Sturmian bounds for He₂H₈¹¹⁺ as a piece of the honeycomb lattice

Nuclei 1–10, of charges 1, 1, 1, 1, 1, 1, 1, 1, 2, 2, are fixed in the xy plane at (0,0), (0,2), (0,4), (2,0), (2,2), (2,4), (3,1), (3,3), (5,1) and (5,3), with x in units of 0.4 and y in units of 0.4√3. An electron in ℝ³, at distances r₁, …, r₁₀ from them, has H = −½Δ − 1/r₁ − … − 1/r₈ − 2/r₉ − 2/r₁₀ in atomic units. We enclose its ground energy E.

Bounds are rounded outwards (lower ones down, upper ones up), and the ratios Mv/v up for E's lower bound and down for its upper one. Gaps and percentages of −E come from the printed bounds.

The point group C₂v makes the sites within {1,3}, {4,6}, {7,8} and {9,10} equivalent. The table gives the distances Rᵢⱼ, the potential of the other charges Zⱼ, and ⟨H⟩ (rounded up) in each nucleus's own 1s orbital. Distances, overlaps and matrices are shown rounded, but used unrounded.
site | to 1,3 | to 2 | to 4,6 | to 5 | to 7,8 | to 9,10 | Σ Zⱼ/Rᵢⱼ | 1s energy
1 | 2.77 | 1.39 | 0.8, 2.88 | 1.6 | 1.39, 2.4 | 2.12, 2.88 | 6.08 | −5.77
2 | 1.39 (×2) | – | 1.6 (×2) | 0.8 | 1.39 (×2) | 2.12 (×2) | 7.28 | −6.67
4 | 0.8, 2.88 | 1.6 | 2.77 | 1.39 | 0.8, 2.12 | 1.39, 2.4 | 7.30 | −6.45
5 | 1.6 (×2) | 0.8 | 1.39 (×2) | – | 0.8 (×2) | 1.39 (×2) | 9.33 | −7.68
7 | 1.39, 2.4 | 1.39 | 0.8, 2.12 | 0.8 | 1.39 | 0.8, 1.6 | 9.30 | −7.49
9 | 2.12, 2.88 | 2.12 | 1.39, 2.4 | 1.39 | 0.8, 1.6 | 1.39 | 6.47 | −8.28
Site 9 gives E ≤ −8.28, and merging all 12 units of charge gives E ≥ −72.

In the inner product of −½Δ + k²/2, k/rᵢ = Σₙ Pᵢₙ/n, where Pᵢₙ projects on the n² Sturmians of shell n about site i (hydrogen orbitals, all with exponent k). So H ≥ −k²/2 exactly when K = Σ ZᵢPᵢₙ/n is at most k (Birman–Schwinger). Past shell N, replacing 1/n by 1/(N+1) raises K and gives a lower bound on E, while replacing it by 0 gives an upper bound. As Σₙ Pᵢₙ = 1, either leaves a finite matrix.

For N = 1, K ≤ 6 + ½Σ ZᵢPᵢ₁, and that sum's nonzero eigenvalues are those of Mᵢⱼ = S(Rᵢⱼ)Zⱼ, with the overlap S(R) = (1+kR)e^(−kR). For a positive v, the top one lies between the least and greatest (Mv)ᵢ/vᵢ (Collatz–Wielandt). At k = 7.1, S(0.8) = 0.023, S(1.39) = 0.00058 and the rest are under 0.0005. Here are M, with its columns summed over equivalent sites, and a v:
M | 1,3 | 2 | 4,6 | 5 | 7,8 | 9,10 | v | Mv/v
1 | 1.000 | 0.001 | 0.023 | <0.001 | 0.001 | <0.001 | 1 | 1.025
2 | 0.001 | 1 | <0.001 | 0.023 | 0.001 | <0.001 | 1 | 1.026
4 | 0.023 | <0.001 | 1.000 | 0.001 | 0.023 | 0.001 | 1 | 1.048
5 | <0.001 | 0.023 | 0.001 | 1 | 0.046 | 0.002 | 1 | 1.073
7 | 0.001 | 0.001 | 0.023 | 0.023 | 1.001 | 0.046 | 1 | 1.094
9 | <0.001 | <0.001 | 0.001 | 0.001 | 0.023 | 2.001 | 1 | 2.026
So K ≤ 6 + 2.026/2 ≤ 7.1, and E ≥ −25.205.
For the upper bound, K ≥ Σ ZᵢPᵢ₁. At k = 2.7, S(0.8) = 0.364, S(1.39) = 0.112, S(1.6) = 0.071, S(2.12) = 0.022, S(2.4) = 0.011, S(2.77) = 0.0048 and S(2.88) = 0.0036. Here are M, with its columns summed over equivalent sites, and a v:
M | 1,3 | 2 | 4,6 | 5 | 7,8 | 9,10 | v | Mv/v
1 | 1.005 | 0.112 | 0.368 | 0.071 | 0.124 | 0.052 | 2 | 2.910
2 | 0.225 | 1 | 0.142 | 0.364 | 0.225 | 0.089 | 3 | 3.084
4 | 0.368 | 0.071 | 1.005 | 0.112 | 0.387 | 0.248 | 4 | 2.831
5 | 0.142 | 0.364 | 0.225 | 1 | 0.729 | 0.450 | 7 | 2.800
7 | 0.124 | 0.112 | 0.387 | 0.364 | 1.112 | 0.870 | 8 | 2.785
9 | 0.026 | 0.022 | 0.124 | 0.112 | 0.435 | 2.225 | 10 | 2.713
So K reaches 2.713 ≥ 2.7, and E ≤ −3.645.

More shells, with k tuned, give these bounds in interval arithmetic. Only functions invariant under C₂v are needed, as the ground state is positive.
N | functions | tail 12/(N+1) | lower | upper | gap/(−E) | time
1 | 6 | 6 | −24.6 | −3.7 | 216% | 20 ms
2 | 22 | 4 | −14.4 | −5.6 | 91% | 20 ms
3 | 54 | 3 | −11.1 | −7.3 | 39% | 20 ms
4 | 106 | 12/5 | −10.1 | −8.5 | 17% | 30 ms
6 | 292 | 12/7 | −9.76 | −9.48 | 2.9% | 80 ms
8 | 620 | 4/3 | −9.709 | −9.634 | 0.78% | 0.3 s
12 | 1862 | 12/13 | −9.692 | −9.671 | 0.22% | 4.7 s
From N = 8 to 12 the gap falls like N^−3.1. The upper bound passes site 9's −8.28 by N = 4. An uncertified Ritz calculation in 448 Gaussians gives −9.684.

A cut only misprices the weight beyond it. Here, uncertified, are the N = 12 trial state's weights ⟨Pᵢₙ⟩ in percent, the Gaussians' ⟨1/rᵢ⟩ = −∂E/∂Zᵢ, and the same derivative of the N = 2 lower bound.
site | n=1 | 2 | 3 | 4 | 5 | 6 | 7 | n>7 | ⟨1/rᵢ⟩ | at N=2
1 | 0.2 | 1.8 | 7.8 | 19.4 | 27.6 | 22.5 | 11.0 | 9.7 | 0.533 | 1.72
2 | 2.4 | 10.6 | 24.7 | 30.0 | 19.4 | 7.3 | 2.1 | 3.5 | 0.759 | 1.72
4 | 1.9 | 8.5 | 21.2 | 28.1 | 20.7 | 10.4 | 4.6 | 4.6 | 0.711 | 1.72
5 | 22.1 | 34.8 | 27.3 | 11.3 | 2.2 | 0.8 | 0.5 | 1.0 | 1.36 | 1.73
7 | 19.2 | 31.3 | 26.5 | 14.4 | 5.6 | 1.4 | 0.6 | 1.0 | 1.28 | 1.82
9 | 13.2 | 21.2 | 27.6 | 23.2 | 10.6 | 2.4 | 0.8 | 1.0 | 1.10 | 3.43
So ⟨−½Δ⟩ ≈ −9.684 + 2×0.533 + 0.759 + 2×0.711 + 1.36 + 2×1.28 + 4×1.10 ≈ 1.9. Cutting only some sites from 8 shells to 2 drops the lower bound from −9.709 to −10.52 for {1,3} (8.4% of −E), −10.29 for {9,10} (6.0%), −10.24 for {4,6} (5.5%), −9.946 for {2} (2.5%), −9.878 for {7,8} (1.7%) and −9.772 for {5} (0.65%).

Multiplying every length by t, at N = 8, with the nuclear repulsion U ≥ 43.93/t:
t | E | gap/(−E) | E + U at least
0.25 | [−26.844, −26.822] | 0.082% | 148
0.5 | [−16.615, −16.582] | 0.20% | 71.2
0.75 | [−12.196, −12.146] | 0.41% | 46.3
1 | [−9.709, −9.634] | 0.78% | 34.2
1.25 | [−8.12, −7.99] | 1.6% | 27.0
1.5 | [−7.03, −6.83] | 2.9% | 22.2
2 | [−5.77, −5.28] | 9.3% | 16.1
E rises with t (Lieb–Simon), so each row's lower bound holds out to the next, starting from −72 at t = 0. That keeps E + U above He⁺'s −2 for all t ≤ 2.